Twelve strictly correlated electrons in a three-dimensional harmonic dot

In continuous three-dimensional space, twelve electrons have the angle-averaged density ρ of oscillator orbitals of unit length. By radial nodes and angular momentum, the occupations are 1 in (0, 0), 3 in (0, 1), 1 in (1, 0), 5 in (0, 2) and 2 in (1, 1). Pairs at distance d repel with w = 1/d. V is the least mean repulsion of any plan, a joint distribution of the 12 positions with density ρ.

Bounds on V are rounded outwards (lower ones down, upper ones up), and percentages come from the printed numbers unless stated otherwise. Each ⟨1/r⟩_k is rounded up.

A simple plan puts electron k in the k-th concentric shell of unit charge, in a random direction. By Newton's theorem it sees the inner ones as central charges, so V ≤ Σ(k − 1)⟨1/r⟩_k ≤ 1·1.08 + 2·0.881 + 3·0.765 + 4·0.684 + 5·0.622 + 6·0.572 + 7·0.528 + 8·0.489 + 9·0.451 + 10·0.411 + 11·0.353 ≤ 34.1.

Upper bounds. The mean number N(r) within r is 1, 2, … at r = 0.811, 1.04, 1.23, 1.39, 1.54, 1.68, 1.82, 1.97, 2.13, 2.32, 2.58. Cut ρ into 2400 thin shells of equal weight, deal them into 200 equally likely configurations, optimize each one's angles and rotate it at random. Placing electrons at N(r) = t, 1 + t, 2 + t, … for 0 < t < 1 gives V ≤ 28.930, the zigzag t, 2 − t, 2 + t, 4 − t, 4 + t, … gives 28.886, and annealing the deal gives 28.875 (9 s).

Lower bounds. Suppose w ≥ g = u(r) + u(r′) + Σ_{l≤L} K_l(r, r′) P_l(cos θ) at all radii and mutual angles θ, where each kernel K_l is positive semidefinite. Summed over all pairs and self-pairs, its term is a sum of squared multipole moments, which average at least those of ρ (zero for l > 0). So V ≥ 11∫ρu + ½∬ρρK₀ − ½Σ∫ρK_l(r, r). A semidefinite program finds g in 20 radial splines, and interval arithmetic checks it everywhere, lowering it slightly where needed. Gaps to the best plan are relative to its repulsion:
L | unknowns | V ≥ | gap | time | g at r = r′ = 1.7
0 | 210 | 20.973 | 27% | 4 s | 0.294
1 | 420 | 27.259 | 5.6% | 9 s | 0.415 + 0.181 cos θ
2 | 630 | 28.437 | 1.5% | 9 s | 0.452 + 0.234 cos θ + 0.077 P₂
3 | 840 | 28.823 | 0.18% | 8 s | 0.476 + 0.279 cos θ + 0.128 P₂ + 0.041 P₃
4 | 1050 | 28.844 | 0.11% | 12 s | 0.484 + 0.295 cos θ + 0.150 P₂ + 0.057 P₃ + 0.012 P₄
6 | 1470 | no gain | 0.11% | 18 s | 0.484 + 0.295 cos θ + 0.149 P₂ + 0.057 P₃ + 0.012 P₄
Terms of g under 0.0005 in size are left out.

So 28.844 ≤ V ≤ 28.875. What follows is uncertified. In the best plan, multipole fluctuations account for 6% of the unrounded gap (l = 1), 3% (l = 2), 9% (l = 3) and 9% (l = 4). The rest is any other l, w − g on the plan's pairs, and discretization.

The bound's derivative approximates the Kantorovich potential v = δV/δρ; a trap −v would balance the repulsion. The last three columns are averages over the best plan, for an electron at r and for the count within r:
r | N(r) | ρ | v − v(3) | r² × outward force | distance to nearest neighbour | count's variance
0.47 | 0.20 | 0.46 | 3.45 | 0.18 | 1.4 | 0.16
0.68 | 0.60 | 0.45 | 3.25 | 0.52 | 1.4 | 0.24
1 | 1.78 | 0.38 | 2.83 | 1.47 | 1.5 | 0.17
1.2 | 2.84 | 0.32 | 2.52 | 2.32 | 1.4 | 0.86
1.4 | 4.08 | 0.27 | 2.20 | 3.28 | 1.5 | 0.14
1.6 | 5.43 | 0.22 | 1.86 | 4.21 | 1.6 | 0.75
1.8 | 6.84 | 0.17 | 1.54 | 5.10 | 1.7 | 0.62
1.9 | 7.53 | 0.15 | 1.38 | 5.53 | 1.7 | 0.47
2.1 | 8.82 | 0.11 | 1.08 | 6.42 | 1.7 | 1.02
2.4 | 10.37 | 0.057 | 0.675 | 7.41 | 1.9 | 0.26
2.7 | 11.32 | 0.024 | 0.314 | 8.15 | 2.1 | 0.36
3 | 11.77 | 0.0081 | 0 | 8.77 | 2.3 | 0.18

How closely the rounded series for g follow w at r = r′ = 1.7 (rounded and not yet lowered, they can slightly exceed it):
θ | w | L = 1 | L = 2 | L = 4 | L = 6
15° | 2.253 | 0.590 | 0.747 | 0.958 | 0.957
30° | 1.136 | 0.572 | 0.703 | 0.852 | 0.851
45° | 0.769 | 0.543 | 0.637 | 0.715 | 0.715
60° | 0.588 | 0.506 | 0.559 | 0.584 | 0.584
75° | 0.483 | 0.462 | 0.482 | 0.482 | 0.483
90° | 0.416 | 0.415 | 0.414 | 0.414 | 0.414
105° | 0.371 | 0.368 | 0.361 | 0.369 | 0.369
120° | 0.340 | 0.325 | 0.325 | 0.339 | 0.339
150° | 0.304 | 0.258 | 0.297 | 0.304 | 0.303
180° | 0.294 | 0.234 | 0.295 | 0.294 | 0.293

Each program's dual is a relaxed pair distribution. In any plan 12 + 2⟨Σ_{i<j} P_l(cos θ)⟩ is a mean square, but these distributions need to keep it nonnegative only for l ≤ L:
l | L = 1 | L = 2 | L = 4 | L = 6 | plan
1 | 0.3 | 0.05 | 0.01 | 0.01 | 0.02
2 | −50 | 1.3 | 1.4 | 1.4 | 1.6
3 | 29 | −39 | 1.4 | 1.5 | 0.8
4 | 53 | 61 | 1.0 | 0.9 | 2.3
5 | −7 | 1.5 | 26 | 26 | 25
6 | −16 | 35 | 25 | 25 | 16

Some of the plan's configurations, as radii and angles from the outermost, with their repulsion before rounding:
3.4 at 0°, 2.3 at 84°, 2.0 at 175°, 1.9 at 115°, 1.9 at 115°, 1.7 at 63°, 1.7 at 63°, 1.4 at 55°, 1.3 at 114°, 1.3 at 114°, 1.0 at 32°, 0.38 at 134°: repulsion 28.8
2.8 at 0°, 2.7 at 87°, 2.1 at 162°, 2.1 at 99°, 1.9 at 120°, 1.8 at 74°, 1.5 at 58°, 1.5 at 105°, 1.3 at 53°, 1.3 at 129°, 0.98 at 43°, 0.54 at 135°: repulsion 28.8
2.7 at 0°, 2.5 at 86°, 2.2 at 99°, 2.2 at 164°, 1.9 at 120°, 1.8 at 72°, 1.5 at 60°, 1.5 at 104°, 1.2 at 55°, 1.2 at 128°, 0.91 at 41°, 0.64 at 133°: repulsion 28.9
2.7 at 0°, 2.6 at 92°, 2.2 at 95°, 2.2 at 172°, 1.7 at 68°, 1.7 at 65°, 1.7 at 111°, 1.7 at 113°, 1.1 at 46°, 1.1 at 128°, 1.0 at 49°, 0.72 at 127°: repulsion 28.8
2.4 at 0°, 2.4 at 84°, 2.3 at 96°, 2.3 at 168°, 1.8 at 71°, 1.8 at 119°, 1.6 at 63°, 1.6 at 106°, 1.1 at 56°, 1.1 at 129°, 0.84 at 42°, 0.78 at 132°: repulsion 28.9